Weighted clusters for the spin-1/2 Heisenberg model on the bilayer star lattice, J = (1, 1, 1)

Spins 1/2 sit on the infinite bilayer star lattice. Its 2D cell has twelve sites (A1 to A12), and A5(0,−1) is A5 shifted by (0,−1) cells. Each cell's 24 bonds form three symmetry classes:
class 1, J₁ = 1: A1–A3, A1–A12, A2–A7, A2–A9, A3–A12, A4–A5, A4–A8, A5–A8, A6–A10, A6–A11, A7–A9, A10–A11 (in a layer, making triangles)
class 2, J₂ = 1: A1–A5(0,−1), A2–A6(0,−1), A3–A4, A7–A11(−1,0), A8–A12(1,0), A9–A10 (in a layer, making dimers)
class 3, J₃ = 1: A1–A2, A3–A9, A4–A10, A5–A6, A7–A12, A8–A11 (rungs, making dimers)
H = Σ J Sᵢ·Sⱼ counts each bond once, with ħ = 1. Bound the ground-state energy per site, e.

Bounds are rounded outwards (lower ones down, upper ones up), and a tiny safety margin can shift even round values. Unless stated otherwise, gaps and percentages come from the printed numbers.

Let c₁, c₂, c₃ be the means of ⟨S·S⟩ over each class. Then e = c₁ + 0.5 c₂ + 0.5 c₃. Adding angular momenta shows 2c₁ + c₂ + c₃ ≥ −3/2 on a four-arm star (A1, A2, A3, A12, A5(0,−1)). Multiplying by 0.5 gives e ≥ −0.7500.

Any state bounds e from above. These repeat a unit along the given cell vectors, perhaps with commuting or disjoint gates on top, so that interval arithmetic can evaluate them on the infinite lattice.
optimized unit | repeated by | e ≤
twelve unentangled spins | (1,0) (0,1) | −0.375 + 10⁻⁶
twelve spins with 24 commuting gates exp(−iθSᶻSᶻ), one a bond, in local axes | (1,0) (0,1) | −0.5149
one 12-site cluster | (1,0) (0,1) | −0.5396
two 12-site clusters joined by four 4-site gates | (1,0) (1,−2) | −0.5831

For Anderson's cluster bound, spread one cell's total couplings, 12 for c₁, 6 for c₂ and 6 for c₃, over the matching terms in a cluster, to make an operator W. Averaged over its symmetry copies, ⟨W⟩ = 12e in the ground state, so e ≥ λ/12 for its lowest eigenvalue λ. The weights can be tuned, and other terms added with weights that cancel over equivalent places, since neither changes that average. These are six of 50 clusters tried with tuned weights, each the best trade-off of bound and simplicity in its size range, except V, picked as a weaker contrast:
I, A1 with its four neighbours: A1, A5(0,−1), A2, A3, A12
II, A1 with three of its four neighbours and four further sites: A1, A2, A3, A12, A7, A9, A4, A8(−1,0)
III, A1 with its four neighbours and six further sites: A1, A5(0,−1), A2, A3, A12, A7, A9, A4, A8(−1,0), A10, A11(−1,0)
IV, A1 with its four neighbours and seven further sites: A1, A5(0,−1), A2, A6(0,−1), A3, A12, A7, A9, A4(0,−1), A8(0,−1), A4, A8(−1,0)
V, a class-1 triangle with its six neighbours and three further sites: A1, A3, A12, A2, A7, A9, A4, A5(0,−1), A8(−1,0), A10, A6(0,−1), A11(−1,0)
VI, a square with its six neighbours and six further sites: A1, A2, A7, A12, A3, A9, A4, A10, A5(0,−1), A6(0,−1), A8(−1,0), A11(−1,0), A5, A6, A8, A11

The table has certified lower bounds on e, with the number of free weights in brackets. The gap is from a row's best bound to the best trial state's energy, relative to that energy's magnitude, 0.5831.
cluster | sites | bonds by class | equal weights | tuned weights | added pair terms | added four-site terms | gap | seconds
I | 5 | 3+1+1 | −0.7501 | −0.6380 (1) | none free | none free | 9.4% | <0.1
II | 8 | 6+2+3 | −0.6979 | −0.6287 (4) | −0.6283 (8) | −0.6237 (53) | 7.0% | 0.3
III | 11 | 6+5+5 | −0.6369 | −0.6162 (7) | −0.6142 (22) | not run | 5.3% | 0.4
IV | 12 | 9+4+4 | −0.6707 | −0.6121 (9) | −0.6082 (23) | not run | 4.3% | 0.6
V | 12 | 6+6+6 | −0.6430 | −0.6142 (1) | none free | none free | 5.3% | 0.3
VI | 16 | 12+6+8 | −0.6533 | −0.6075 (8) | −0.6044 (20) | not run | 3.7% | 21
On VI, tuned weights close 65% of the gap from −0.6533 and added pair terms 4.4%.

Number the sites of IV from 1 to 12. Each row's terms share its weight evenly.
for | terms | equal weight | mean in a ground state of that W | tuned weight
c₁ | 1–5, 1–6 | 8/3 | −0.108 | 4.96
c₁ | 2–9, 2–10 | 8/3 | 0.000 | 2.4
c₁ | 3–7, 3–8 | 8/3 | −0.057 | 1.88
c₁ | 5–6 | 4/3 | −0.199 | 1.89
c₁ | 7–8 | 4/3 | −0.512 | 0.49
c₁ | 9–10 | 4/3 | −0.750 | 0.38
c₂ | 1–2 | 1.5 | −0.472 | 3.15
c₂ | 3–4 | 1.5 | −0.481 | 1.08
c₂ | 5–11, 6–12 | 3 | −0.552 | 1.77
c₃ | 1–3 | 1.5 | −0.478 | 2.8
c₃ | 2–4 | 1.5 | −0.510 | 1.44
c₃ | 5–8, 6–7 | 3 | −0.363 | 1.76
Equal weights let c₁ be −0.750 on 9–10 but 0.000 on the equivalent 2–9. Tuning gives these two terms the weights 0.38 and 1.2, and both means become −0.180 in a mixture of the tuned W's lowest states. For total Sᶻ = 0, 1, 2, 3, 4, W's lowest levels are −7.3468, −7.3438, −7.3438, −6.2661, −3.7895, and no other sector goes below the least of them. With these rounded weights, interval Cholesky factorization proves W ≥ −7.3469, so e ≥ −0.6123. The table's −0.6121 comes from a separate certificate, with the weights tuned to seven decimals.

That optimum still tells apart operators that the lattice makes equivalent. Added terms equalize the sets (a), (b) and (c) in turn, each the best of up to four tried, using nine of the 14 further free weights.
set | added terms | mean just before its turn | weight
(a) | S·S on 1–9, 1–10 | 0.098 | 0.148
(a) | S·S on 1–11, 1–12 | 0.088 | −1.212
(a) | S·S on 2–5, 2–6 | 0.101 | 0.356
(a) | S·S on 4–7, 4–8 | 0.117 | 1.152
(a) | S·S on 5–12, 6–11 | 0.110 | −0.444
(b) | S·S on 1–7, 1–8 | 0.118 | −0.537
(b) | S·S on 3–5, 3–6 | 0.120 | 0.412
(b) | S·S on 4–9, 4–10 | 0.127 | 0.946
(b) | S·S on 5–7, 6–8 | 0.104 | −0.821
(c) | S·S on 1–4 | 0.229 | 0.029
(c) | S·S on 2–3 | 0.228 | −0.83
(c) | S·S on 7–12, 8–11 | 0.236 | 0.801
The twelve earlier weights are now 4.868, 2.94, 2.528, 1.146, 0.185, 0.333, 3.679, 1.26, 1.061, 3.614, 1.473, 0.913. With this rounding, W ≥ −7.3061, so e ≥ −0.6089, a gain of 0.0034. With unrounded weights, the three steps bring 64%, 27% and 9% of the gain. The table's −0.6082 comes from a separate certificate, with all 23 free weights tuned to seven decimals.

The best lower bound is the table's entry for VI with added pair terms, whose certificate isn't printed. So −0.6044 ≤ e ≤ −0.5831, which is 0.2081 to 0.2294 below the unentangled state's −0.375. Diagonalizing 12 sites with periods (1,0) (0,1) gives an uncertified −0.6140, which the lower bound rules out for the infinite lattice.
uncertified mean | optimum of cluster VI | best trial state | difference × coefficient in e
c₁ | −0.1753 | −0.1585 | 0.0168
c₂ | −0.3953 | −0.3315 | 0.0319
c₃ | −0.4628 | −0.5177 | −0.0275
The last column adds up to 0.0212, which differs from cluster VI's gap of 0.0213 owing to rounding.

Retuning cluster IV, without added terms, at other values of J₃ gives these bounds, beside its uncertified means:
J₃ | e ≥ | c₁ | c₂ | c₃
0.25 | −0.4964 | −0.19 | −0.57 | −0.16
0.5 | −0.5224 | −0.19 | −0.53 | −0.26
0.75 | −0.5613 | −0.19 | −0.48 | −0.36
1.25 | −0.6725 | −0.17 | −0.36 | −0.51
1.5 | −0.7400 | −0.16 | −0.31 | −0.56
2 | −0.8895 | −0.14 | −0.24 | −0.63
Used as a trial state at another J₃, the original ground state has energy e + (0.5 c₃)(J₃ − 1), which can't be below that row's bound. Since e ≤ −0.5831, J₃ = 2 gives c₃ ≥ (−0.8895 + 0.5831)/0.5 ≥ −0.613 and J₃ = 0.5 gives c₃ ≤ (−0.5224 + 0.5831)/(−0.25) ≤ −0.242.